Intermediate Hamiltonians for a potential that changes its power in two dimensions

In the continuum in two dimensions, H = −∇² + V(r) (ħ = 1, mass ½), with V(r) = 0.5(1 + r²)^(3/2). Bound the lowest level E with m = 0 and with |m| = 1, by splitting off a solvable harmonic Hamiltonian H₀ and projecting the rest on N functions. Errors, in brackets, are relative to the kinetic energy.

Bounds are rounded outwards (lower ones down, upper ones up). Errors come from the printed numbers; those marked "under" are worst cases, rounded up.

Write H = H₀ + W with W > 0. By Cauchy–Schwarz, W ≥ Σ|i⟩(B⁻¹)ᵢⱼ⟨j| for any N functions, where Bᵢⱼ = ⟨i|1/W|j⟩. Bazley takes H₀'s lowest eigenstates, so the levels are bounded below by those of an N×N matrix, but capped at the first level of H₀ that is left out. Ritz's upper bound uses ⟨i|W|j⟩ in place of B⁻¹. Integrals and eigenvalues are enclosed in interval arithmetic, and errors are measured from the middle of a validated node count's interval. The tables give that matrix's lowest eigenvalue (the lower end of its enclosure), the cap, and the resulting bounds.

For m = 0, 2.51771994 < E < 2.51771995, with a kinetic energy near 1.11, and the next level is between 7.215464 and 7.215465, with a kinetic energy near 3.80. The base potential 0.4 + r² leaves W = −0.4 − r² + 0.5(1 + r²)^(3/2). H₀'s levels begin 2.4, 6.4 and 10.4, and its first two reduced radial functions are √r e^(−r²/2) and (1 − r²)√r e^(−r²/2). In the first, ⟨1/W⟩ ≈ 38.8043, whose inverse 0.0257703 replaces ⟨W⟩ ≈ 0.134202. For N = 2, with normalized functions, B ≈ [[38.80432, 10.52338], [10.52338, 7.930540]] and B⁻¹ ≈ [[0.0402570, −0.0534188], [−0.0534188, 0.196979]].
N | matrix's lowest | cap | lower | Ritz | lower, next level
1 | 2.4258 | 6.4 | 2.425 (8.4%) | 2.535 (1.6%) | 6.40 (21%)
2 | 2.4396 | 10.4 | 2.439 (7.1%) | 2.5198 (0.19%) | 6.59 (16%)
3 | 2.51087 | 14.4 | 2.5108 (0.62%) | 2.51814 (0.038%) | 7.09 (3.3%)
4 | 2.517586 | 18.4 | 2.51758 (0.013%) | 2.517738 (0.0016%) | 7.162 (1.4%)
6 | 2.517719538 | 26.4 | 2.51771953 (0.000037%) | 2.517719972 (under 3×10⁻⁶%) | 7.21530 (0.0043%)

Lowering the base to r² − 5.6 makes W more nearly constant, but lowers the caps. In its lowest state, ⟨1/W⟩ ≈ 0.163381, whose inverse 6.12066 replaces ⟨W⟩ ≈ 6.13420. For N = 2, with normalized functions, B ≈ [[0.16338097, 0.0056933516], [0.0056933516, 0.14545402]] and B⁻¹ ≈ [[6.129024, −0.2399018], [−0.2399018, 6.884415]].
N | matrix's lowest | cap | lower | Ritz | lower, next level
1 | 2.52066 | 0.4 | 0.40 (191%) | 2.535 (1.6%) | 0.40 (179%)
2 | 2.516952 | 4.4 | 2.51695 (0.069%) | 2.5198 (0.19%) | 4.40 (74%)
3 | 2.517438 | 8.4 | 2.51743 (0.026%) | 2.51814 (0.038%) | 7.2137 (0.046%)
4 | 2.5177058 | 12.4 | 2.517705 (0.0013%) | 2.517738 (0.0016%) | 7.2137 (0.046%)
6 | 2.5177198988 | 20.4 | 2.517719898 (4.2×10⁻⁶%) | 2.517719972 (under 3×10⁻⁶%) | 7.215439 (0.00067%)
The cap sets the lower bound on E at N = 1.
The lowered base gives the better lower bound on E at N = 2, 3, 4 and 6.

For |m| = 1, 4.72090234 < E < 4.72090235, with a kinetic energy near 2.35, and the next level is between 9.767521 and 9.767522, with a kinetic energy near 5.28. With the base 0.4 + r², H₀'s levels begin 4.4, 8.4 and 12.4, and its first two reduced radial functions are r^(3/2) e^(−r²/2) and (1 − r²/2)r^(3/2) e^(−r²/2). In the first, ⟨1/W⟩ ≈ 28.28094, whose inverse 0.0353595 replaces ⟨W⟩ ≈ 0.401303. For N = 2, with normalized functions, B ≈ [[28.28094, 21.83106], [21.83106, 19.74145]] and B⁻¹ ≈ [[0.241599, −0.267172], [−0.267172, 0.346107]].
N | matrix's lowest | cap | lower | Ritz | lower, next level
1 | 4.435 | 8.4 | 4.43 (12%) | 4.802 (3.5%) | 8.40 (26%)
2 | 4.6243 | 12.4 | 4.624 (4.1%) | 4.7226 (0.072%) | 8.76 (19%)
3 | 4.7010 | 16.4 | 4.701 (0.85%) | 4.7220 (0.047%) | 9.672 (1.8%)
4 | 4.719924 | 20.4 | 4.71992 (0.042%) | 4.72101 (0.0046%) | 9.684 (1.6%)
6 | 4.72090075 | 28.4 | 4.7209007 (0.000070%) | 4.720902375 (1.3×10⁻⁶%) | 9.76662 (0.017%)

Lowering the base to r² − 5.6 makes W more nearly constant, but lowers the caps. In its lowest state, ⟨1/W⟩ ≈ 0.1576876, whose inverse 6.34165 replaces ⟨W⟩ ≈ 6.40130. For N = 2, with normalized functions, B ≈ [[0.157687619, 0.0126762712], [0.0126762712, 0.134436826]] and B⁻¹ ≈ [[6.3900886, −0.60253205], [−0.60253205, 7.4952518]].
N | matrix's lowest | cap | lower | Ritz | lower, next level
1 | 4.7417 | 2.4 | 2.40 (99%) | 4.802 (3.5%) | 2.40 (140%)
2 | 4.719939 | 6.4 | 4.71993 (0.041%) | 4.7226 (0.072%) | 6.40 (64%)
3 | 4.720159 | 10.4 | 4.72015 (0.032%) | 4.7220 (0.047%) | 9.7648 (0.052%)
4 | 4.7208151 | 14.4 | 4.720815 (0.0037%) | 4.72101 (0.0046%) | 9.7653 (0.042%)
6 | 4.7209022728 | 22.4 | 4.720902272 (3.1×10⁻⁶%) | 4.720902375 (1.3×10⁻⁶%) | 9.76740 (0.0023%)
The cap sets the lower bound on E at N = 1.
The lowered base gives the better lower bound on E at N = 2, 3, 4 and 6.